An off-centre donor in a flat parabolic dot

The confinement has ω_x = 0.5 and ω_y = 0.5. In effective atomic units and without spin, H = ½p² + 0.125(x − 2)² + 0.125y² − 1/r. Enclose E, the lowest level with odd parity under y → −y, in the 2D continuum.

Bounds, including intermediate ones, are rounded outwards (lower ones down, upper ones up). Gaps and percentages come from the printed numbers.

Expanded, H = H₀ − 1/r with H₀ = ½p² + 0.125r² − ½x + 0.5. Its normal modes have Ω = 0.5 along x; Ω = 0.5 along y, with one quantum of 0.5 for the odd parity. So its spectrum in the sector starts at E₀ = 1.

Dropping the harmonic terms leaves the Coulomb level n = 3/2, so E ≥ −2/9. Giving 0.27p² to the attraction puts its level n = 3/2 at −(2/9)/0.54. Then H₀ − 0.27p² starts at 1·√0.46 ≥ 0.6782. Together, E ≥ 0.2666. From above, the trial function r e^(−λr) with n, abs(m) = 3/2, 1 has ⟨H⟩ = 0.5λ² − (2/3)λ + 0.5 + 0.625/λ², and λ = 1.3 gives E ≤ 0.8482.

To prove E ≥ ε, show that H − ε has no negative eigenvalue. For a share t of the kinetic energy, write H − ε = [t(p² + λ²)/2 − 1/r] + W. The bracket is diagonal in the Sturmians, which are Coulomb functions with the common exponent λ and ⟨1/r⟩ = 1. Its entries are tλn − 1, with n = radial nodes + |m| + ½, so only the first few are negative. If W ≥ 0, then W ≥ WP(PWP)⁻¹PW for any projector P (Aronszajn), and with P on a few Sturmians that leaves a finite matrix. For one function φ, with w = ⟨s, Wφ⟩ on each Sturmian s, the determinant changes sign, so that one negative eigenvalue is lifted, if ⟨φ, Wφ⟩ + Σw²/(tλn − 1) < 0. Sturmians left out of a table have w = 0.

Take t = 0.33, λ = 1.5 and ε = 0.442. Then H₀ − 0.165p² starts at 1·√0.67 ≥ 0.81853. That is at least ε + tλ²/2 = 0.81325, so W ≥ 0. For the single Sturmian φ with n, abs(m) = 3/2, 1,
  Wφ = [1.5075/r − 1.067 + 0.125r² − ½x]φ.
The table has each operator's element between s and φ at λ = 1. By scaling, w is their sum with the weights −1.067/1.5 ≈ −0.71133, 0.125/1.5³ ≈ 0.037037 and −0.5/1.5² ≈ −0.22222, plus 1.5075 for s = φ.
s (n, abs(m)) | overlap | r² | x | w | tλn − 1 | w²/(tλn − 1)
3/2, 1 | 3/2 | 15/2 | 0 | 0.71828 | −0.2575 | −2.0036
5/2, 1 | −√3/2 | −15√3/2 | 0 | 0.13491 | 0.2375 | 0.076635
5/2, 2 | 0 | 0 | 5√3/4 | −0.48112 | 0.2375 | 0.97464
7/2, 1 | 0 | 15√6/4 | 0 | 0.34021 | 0.7325 | 0.15801
7/2, 2 | 0 | 0 | −√15/4 | 0.21516 | 0.7325 | 0.063200
9/2, 1 | 0 | −3√10/4 | 0 | −0.087841 | 1.2275 | 0.00629
The last column and ⟨φ, Wφ⟩ = 0.71828 add up to −0.0065 < 0. That lifts the bracket's only negative entry, so E ≥ 0.442.

A mixture φ = Σ c·s does better, at t = 0.29, λ = 1.5 and ε = 0.487. Then H₀ − 0.145p² starts at 1·√0.71 ≥ 0.84261. That covers ε + tλ²/2 = 0.81325. With ⟨X⟩ for ⟨s, Xφ⟩ at λ = 1.5,
  w = ⟨s, Wφ⟩ = 1.065·n·c − 1.112⟨1⟩ + 0.125⟨r²⟩ − 0.5⟨x⟩.
s (n, abs(m)) | c | ⟨1⟩ | ⟨r²⟩ | ⟨x⟩ | w | tλn − 1 | w²/(tλn − 1)
3/2, 1 | 20 | 22.309 | 57.119 | 6.7358 | 10.914 | −0.3475 | −342.78
5/2, 1 | −4 | −17.27086 | −107.2823 | −11.66667 | 0.97824 | 0.0875 | 10.937
5/2, 2 | 7 | 11.66667 | 54.44444 | 26.86320 | −0.96188 | 0.0875 | 10.574
7/2, 1 | −1 | 1.43790 | 79.8905 | 8.24958 | 0.53508 | 0.5225 | 0.548
7/2, 2 | 0 | −5.21749 | −73.0449 | −16.7193 | 5.0309 | 0.5225 | 48.440
7/2, 3 | 1 | 2.33333 | 18.6667 | 14.9102 | −3.9889 | 0.5225 | 30.452
9/2, 1 | 0 | 1.2910 | −13.709 | −2.1300 | −2.0842 | 0.9575 | 4.5367
9/2, 2 | 0 | 0 | 42.172 | 1.1368 | 4.7031 | 0.9575 | 23.101
9/2, 3 | 0 | −0.88192 | −21.166 | −5.6355 | 1.1527 | 0.9575 | 1.39
9/2, 4 | 0 | 0 | 0 | 3.7417 | −1.8709 | 0.9575 | 3.6556
11/2, 1 | 0 | 0 | −11.023 | 0 | −1.3779 | 1.3925 | 1.36
11/2, 2 | 0 | 0 | −9.2028 | 1.0344 | −1.6676 | 1.3925 | 2.00
11/2, 3 | 0 | 0 | 10.583 | 0 | 1.3229 | 1.3925 | 1.26
11/2, 4 | 0 | 0 | 0 | −1.2472 | 0.62360 | 1.3925 | 0.279
13/2, 1 | 0 | 0 | 4.1574 | 0 | 0.51968 | 1.8275 | 0.148
13/2, 3 | 0 | 0 | −2.0367 | 0 | −0.25459 | 1.8275 | 0.0355
Here Σ cw = 203.1 and the last column sums to −204.1. Their total is negative, so E ≥ 0.487.

Now P takes all Sturmians with n ≤ N. The upper bound is Rayleigh–Ritz's in the same shells, with its own λ, and both are checked in interval arithmetic.
N | functions | λ | t | lower | upper | gap/binding | seconds, given λ
3/2 | 1 | 1.5 | 0.33 | 0.443 | 0.85 | 0.83 | 0.01
5/2 | 3 | 1.8 | 0.24 | 0.482 | 0.62 | 0.28 | 0.02
7/2 | 6 | 2 | 0.197 | 0.5020 | 0.546 | 0.090 | 0.02
11/2 | 15 | 2 | 0.1937 | 0.51052 | 0.5147 | 0.0086 | 0.02
15/2 | 28 | 2 | 0.1934 | 0.511197 | 0.51152 | 6.6e-4 | 0.04
21/2 | 55 | 2 | 0.1934 | 0.5112652 | 0.5112742 | 1.8e-5 | 0.05
29/2 | 105 | 3 | 0.09749 | 0.51127111 | 0.51127123 | 2.5e-7 | 0.1
The binding energy obeys 0.48872877 ≤ E₀ − E ≤ 0.48872889, and relative gaps use its lower end. The earlier lower bounds fall short of the best upper one by 150% (free atom), 50% (shared kinetic energy), 14% (one-function projection) and 5.0% (mixture).

Keeping only the lowest angular momenta, at N = 21/2 and the same λ, with t searched afresh:
max abs(m) | its weight in ψ at N = 29/2 (uncertified) | lower | upper
1 | 0.6252 | 0.424 | 0.80
2 | 0.2962 | 0.500 | 0.583
3 | 0.0671 | 0.5103 | 0.527
4 | 0.0102 | 0.51116 | 0.5137
5 | 0.0012 | 0.511255 | 0.51155

The best Ritz function's moments (uncertified), with the first trial's in brackets, are ⟨1/r⟩ ≈ 0.582 (0.867), ⟨x²⟩ ≈ 2.73 (0.740), ⟨y²⟩ ≈ 2.42 (2.22) and ⟨x⟩ ≈ 1.31 (0).

Other levels, bounded the same way:
sector | level | lower | upper | level − E ≥ | ≤
even in y | 1 | −1.47264 | −1.47250 | −1.98392 | −1.98377

Varying the offset, which leaves E₀ the same:
offset | binding at least | at most
0.2 | 0.70221 | 0.70223
1.2 | 0.61717 | 0.61718
2 | 0.48872 | 0.48873
2.6 | 0.39129 | 0.39131